What does it cost to align the spins of Gd¹⁸⁺?

Gd¹⁸⁺ (palladium-like gadolinium) has 46 electrons and a fixed nucleus, with H = Σᵢ(−½∇ᵢ² − 64/rᵢ) + W (continuum, nonrelativistic, atomic units), where W sums 1/rᵢⱼ over 1035 pairs. Bound the lowest energy E(S) at total spin S = 0, 3, 7, 10, 14, 17, 18, 22 and 23, and compare it with the ground state's, E₀.

Bounds, including those on the percentage cost of full polarization, are rounded outwards (lower ones down, upper ones up). Gaps and percentages come from the printed numbers.

The Hartree–Fock determinant [Kr] 4d¹⁰ ¹S gives E₀ ≤ −10712. A multiplet of spin S or more has a component with 23 + S electrons up and 23 − S down, which fill levels separately. Without W, shell n holds n² of each at −2048/n²:

S | up, by shell | down, by shell | Σ 1/(2n²) | E(S) ≥
0 | 1 + 4 + 9 + 9 | 1 + 4 + 9 + 9 | 57/16 | −14592
3 | 1 + 4 + 9 + 12 | 1 + 4 + 9 + 6 | 57/16 | −14592
7 | 1 + 4 + 9 + 16 | 1 + 4 + 9 + 2 | 57/16 | −14592
10 | 1 + 4 + 9 + 16 + 3 | 1 + 4 + 8 | 1577/450 | −14355
14 | 1 + 4 + 9 + 16 + 7 | 1 + 4 + 4 | 1513/450 | −13772
17 | 1 + 4 + 9 + 16 + 10 | 1 + 4 + 1 | 293/90 | −13335
18 | 1 + 4 + 9 + 16 + 11 | 1 + 4 | 161/50 | −13190
22 | 1 + 4 + 9 + 16 + 15 | 1 | 14/5 | −11469
23 | 1 + 4 + 9 + 16 + 16 | 0 | 58/25 | −9503

This already excludes S = 23 for the ground state. Smearing the 46 electrons to Gaussians of width s lowers their repulsion, and their difference from a screening charge (charges q shaped like exp(−r²/a²)) has a positive Coulomb energy. Dropping that square gives Onsager's inequality W ≥ Σᵢu(rᵢ) − D, with u(r) = maxₛ[Σq erf(r/√(a² + s²))/r − 1/(√(2π)s)] and D = ΣΣqq′/√(π(a² + a′²)). That leaves independent electrons, whose lowest levels we add up. In −½∇² − 64/r + u with no condition on the spin, (q, a) = (1.7, 0.023), (5.7, 0.066), (16.2, 0.17), (22.2, 0.48) gives D ≤ 3361.20 and, per electron, the lower bounds 1s² −1768.28, 2s² −299.99, 2p⁶ −287.63, 3s² −80.98, 3p⁶ −75.26, 3d¹⁰ −64.29, 4s² −29.00, 4p⁶ −26.64, 4d¹⁰ −22.30, so E₀ ≥ −7559.58 − 3361.20 ≥ −10921.

Refitting the screening for each S, and taking a determinant of that spin, brackets each excitation energy:

S | determinant | E(S) ≤ | E(S) ≥ | E(S) − E₀
0 | [Kr] 4d¹⁰ | −10712 | −10921 | 0 to 209
3 | [Kr] 4d⁷ 4f³ | −10696 | −10905 | 0 to 225
7 | [Ar] 3d¹⁰ 4s² 4p⁴ 4d⁵ 4f⁷ | −10669 | −10874 | 0 to 252
10 | [Ar] 3d⁹ 4s 4p³ 4d⁵ 4f⁷ 5s 5p² | −10595 | −10793 | 0 to 326
14 | [Ar] 3d⁵ 4s 4p³ 4d⁵ 4f⁷ 5s 5p³ 5d³ | −10377 | −10560 | 152 to 544
17 | [Ne] 3s² 3p³ 3d⁵ 4s 4p³ 4d⁵ 4f⁷ 5s 5p³ 5d⁵ 5f | −10165 | −10334 | 378 to 756
18 | [Ne] 3s 3p³ 3d⁵ 4s 4p³ 4d⁵ 4f⁷ 5s 5p³ 5d⁵ 5f² | −10086 | −10249 | 463 to 835
22 | 1s² 2s 2p³ 3s 3p³ 3d⁵ 4s 4p³ 4d⁵ 4f⁷ 5s 5p³ 5d⁵ 5f⁶ | −8856 | −8979 | 1733 to 2065
23 | 1s 2s 2p³ 3s 3p³ 3d⁵ 4s 4p³ 4d⁵ 4f⁷ 5s 5p³ 5d⁵ 5f⁷ | −7041 | −7140 | 3572 to 3880

Here are the certificates for four of these rows. For S = 10, (q, a) = (1.9, 0.024), (6.7, 0.072), (18, 0.2), (19, 0.55) and D ≤ 3230.27 (the unrounded sum of self-energies near 60.0, 249, 646, 262 and cross terms near 189, 192, 74.0, 640, 259, 659). For S = 14, (q, a) = (2.3, 0.026), (7.9, 0.08), (17.4, 0.24), (18.1, 0.65) and D ≤ 2972.11 (the unrounded sum of self-energies near 81.2, 311, 503, 201 and cross terms near 244, 187, 72.2, 613, 246, 513). For S = 18, (q, a) = (2.4, 0.027), (9, 0.088), (15.8, 0.28), (18.5, 0.73) and D ≤ 2704.57 (the unrounded sum of self-energies near 85.1, 367, 356, 187 and cross terms near 265, 152, 68.6, 547, 256, 422). For S = 23, (q, a) = (1.9, 0.038), (6, 0.11), (16.1, 0.28), (21.9, 0.74) and D ≤ 2155.77 (the unrounded sum of self-energies near 37.9, 131, 369, 259 and cross terms near 111, 122, 63.4, 362, 198, 503). Lower bounds on the filled levels:

subshell | S = 10 | S = 14 | S = 18 | S = 23
1s | 1↑ 1↓ −1773.63 | 1↑ 1↓ −1783.44 | 1↑ 1↓ −1797.69 | 1↑ −1864.40
2s | 1↑ 1↓ −304.78 | 1↑ 1↓ −314.85 | 1↑ 1↓ −325.64 | 1↑ −358.47
2p | 3↑ 3↓ −292.62 | 3↑ 3↓ −302.81 | 3↑ 3↓ −314.14 | 3↑ −352.09
3s | 1↑ 1↓ −83.77 | 1↑ 1↓ −90.27 | 1↑ −97.32 | 1↑ −109.89
3p | 3↑ 3↓ −78.17 | 3↑ 3↓ −84.93 | 3↑ −92.29 | 3↑ −106.19
3d | 5↑ 4↓ −67.55 | 5↑ −75.18 | 5↑ −83.17 | 5↑ −98.87
4s | 1↑ −30.55 | 1↑ −33.30 | 1↑ −36.47 | 1↑ −41.00
4p | 3↑ −28.19 | 3↑ −30.96 | 3↑ −34.19 | 3↑ −39.03
4d | 5↑ −23.87 | 5↑ −26.73 | 5↑ −30.08 | 5↑ −35.19
4f | 7↑ −18.35 | 7↑ −21.30 | 7↑ −24.97 | 7↑ −29.71
5s | 1↑ −14.87 | 1↑ −15.76 | 1↑ −16.93 | 1↑ −18.38
5p | 2↑ −13.87 | 3↑ −14.74 | 3↑ −15.90 | 3↑ −17.41
5d | empty | 3↑ −12.94 | 5↑ −14.06 | 5↑ −15.56
5f | empty | empty | 2↑ −11.83 | 7↑ −13.04

So E(10) ≥ −7562.58 − 3230.27 ≥ −10793, E(14) ≥ −7587.19 − 2972.11 ≥ −10560, E(18) ≥ −7544.36 − 2704.57 ≥ −10249 and E(23) ≥ −4983.65 − 2155.77 ≥ −7140. As −10560 > −10712, every ground state of Gd¹⁸⁺ has S ≤ 13. S = 10 is not excluded: its determinant is 117 above the best one, but its gap is 198. Between neighbouring rows the bounds prove E(10) < E(14), E(14) < E(17), E(18) < E(22) and E(22) < E(23).

Each gap, split by evaluating the steps in the determinant, against its exchange energy X (uncertified):

S | gap | smearing loss | dropped square | the rest | X | gap/X
0 | 209 | 92 | 115 | 2 | 221 | 0.95
3 | 209 | 91 | 115 | 3 | 221 | 0.95
7 | 205 | 89 | 114 | 2 | 223 | 0.92
10 | 198 | 86 | 110 | 2 | 220 | 0.90
14 | 183 | 78 | 103 | 2 | 212 | 0.86
17 | 169 | 72 | 95 | 2 | 208 | 0.81
18 | 163 | 69 | 92 | 2 | 209 | 0.78
22 | 123 | 50 | 70 | 3 | 191 | 0.64
23 | 99 | 36 | 61 | 2 | 176 | 0.56

From S = 0 to 23 the antiparallel pairs, which no Fermi hole keeps apart, go from 529 to 0, and the smearing loss from 42% to 20% of X. Full polarization costs between 33.3% and 35.6% of the total binding energy.